Ground state of 6 logarithmic charges on the interval (−1, 1) beside 3 fixed charges

6 classical unit charges move on the interval (−1, 1), with the pair energy −ln|x − x′|. Each also has the energy U(x) = −3 ln|x + 1| − (1/2) ln|x| − 5 ln|x − 1|, from a charge 3 fixed at −1, a charge 1/2 fixed at 0 and a charge 5 fixed at 1. Find the lowest energy E₀, and how many charges lie on each side of 0.

Bounds, including the cost of any other n, are rounded outwards (lower ones down, upper ones up). Gaps come from the printed bounds.

With the order fixed, and the number n of charges left of 0, every term is convex, so the energy lies above its tangent plane and a stationary point is that sector's minimum. Following Stieltjes, let y = Π(x − x_i). The force on x_i from the other mobile charges is y″/(2y′), and must equal U′ = −3/(x + 1) − (1/2)/x − 5/(x − 1). So (x³ − x)y″ + (17x² + 4x − 1)y′ vanishes at all 6 zeros of y, and is a multiple of y. The leading power fixes the factor as 132x + λ, with λ still free.

Moving 132xy to the left leaves a tridiagonal eigenvalue problem for λ:
1 ↦ −132x
x ↦ −115x² + 4x − 1
x² ↦ −96x³ + 8x² − 4x
x³ ↦ −75x⁴ + 12x³ − 9x²
x⁴ ↦ −52x⁵ + 16x⁴ − 16x³
x⁵ ↦ −27x⁶ + 20x⁵ − 25x⁴
x⁶ ↦ 24x⁶ − 36x⁵
The leading minors of λ minus this matrix, by the three-term recursion, are
λ
λ² − 4λ − 132
λ³ − 12λ² − 560λ + 1056
λ⁴ − 24λ³ − 1280λ² + 11232λ + 101376
λ⁵ − 40λ⁴ − 2096λ³ + 46112λ² + 593664λ − 2889216
λ⁶ − 60λ⁵ − 2596λ⁴ + 119232λ³ + 1335424λ² − 29364096λ − 74004480
λ⁷ − 84λ⁶ − 2128λ⁵ + 220416λ⁴ + 511168λ³ − 106235136λ² + 53692416λ + 4584425472

The last has 7 real roots. Each gives a y with a different n, as isolating its zeros in interval arithmetic shows, so every sector is covered. Σx and E use the unrounded zeros.
λ | Σx | zeros | n | E, at least
−44.041 | −2.52 | −0.83, −0.676, −0.503, −0.322, −0.155, −0.034 | 6 | 23.3104
−22.871 | −1.736 | −0.81, −0.639, −0.444, −0.241, −0.063, 0.461 | 5 | 19.1168
−6.514 | −1.13 | −0.791, −0.601, −0.382, −0.15, 0.26, 0.534 | 4 | 17.499942
7.376 | −0.616 | −0.772, −0.56, −0.309, 0.111, 0.337, 0.577 | 3 | 17.8003
25.712 | 0.063 | −0.738, −0.484, 0.049, 0.207, 0.408, 0.62 | 2 | 20.1598
48.727 | 0.916 | −0.67, 0.028, 0.134, 0.291, 0.471, 0.661 | 1 | 25.2230
75.612 | 1.912 | 0.018, 0.093, 0.213, 0.362, 0.527, 0.697 | 0 | 33.6141
Each sector attains its E, so 17.499942 ≤ E₀ ≤ 17.499943, with n = 4. Any other n costs at least 0.30 more. For n = 4, y ≈ x⁶ + 1.130x⁵ − 0.1160x⁴ − 0.4116x³ − 0.06003x² + 0.02463x + 0.003781.

Cluster bounds, for comparison. Averaging over all subsets of m charges, E is 30/(m(m − 1)) times the mean energy of a subset in the weaker field tU, with t = (m − 1)/5. The same equation gives a subset's minimum. The last column is the gap per pair, relative to the unit coupling.
m | t | best positions | minimum | factor | lower bound | gap
2 | 1/5 | −0.651, 0.392 | 0.52384 | 15 | 7.857 | 64%
3 | 2/5 | −0.729, −0.263, 0.44 | 2.54731 | 5 | 12.736 | 32%
4 | 3/5 | −0.739, −0.391, 0.162, 0.528 | 6.12490 | 5/2 | 15.312 | 15%
5 | 4/5 | −0.771, −0.525, −0.235, 0.22, 0.532 | 10.94262 | 3/2 | 16.413 | 7.2%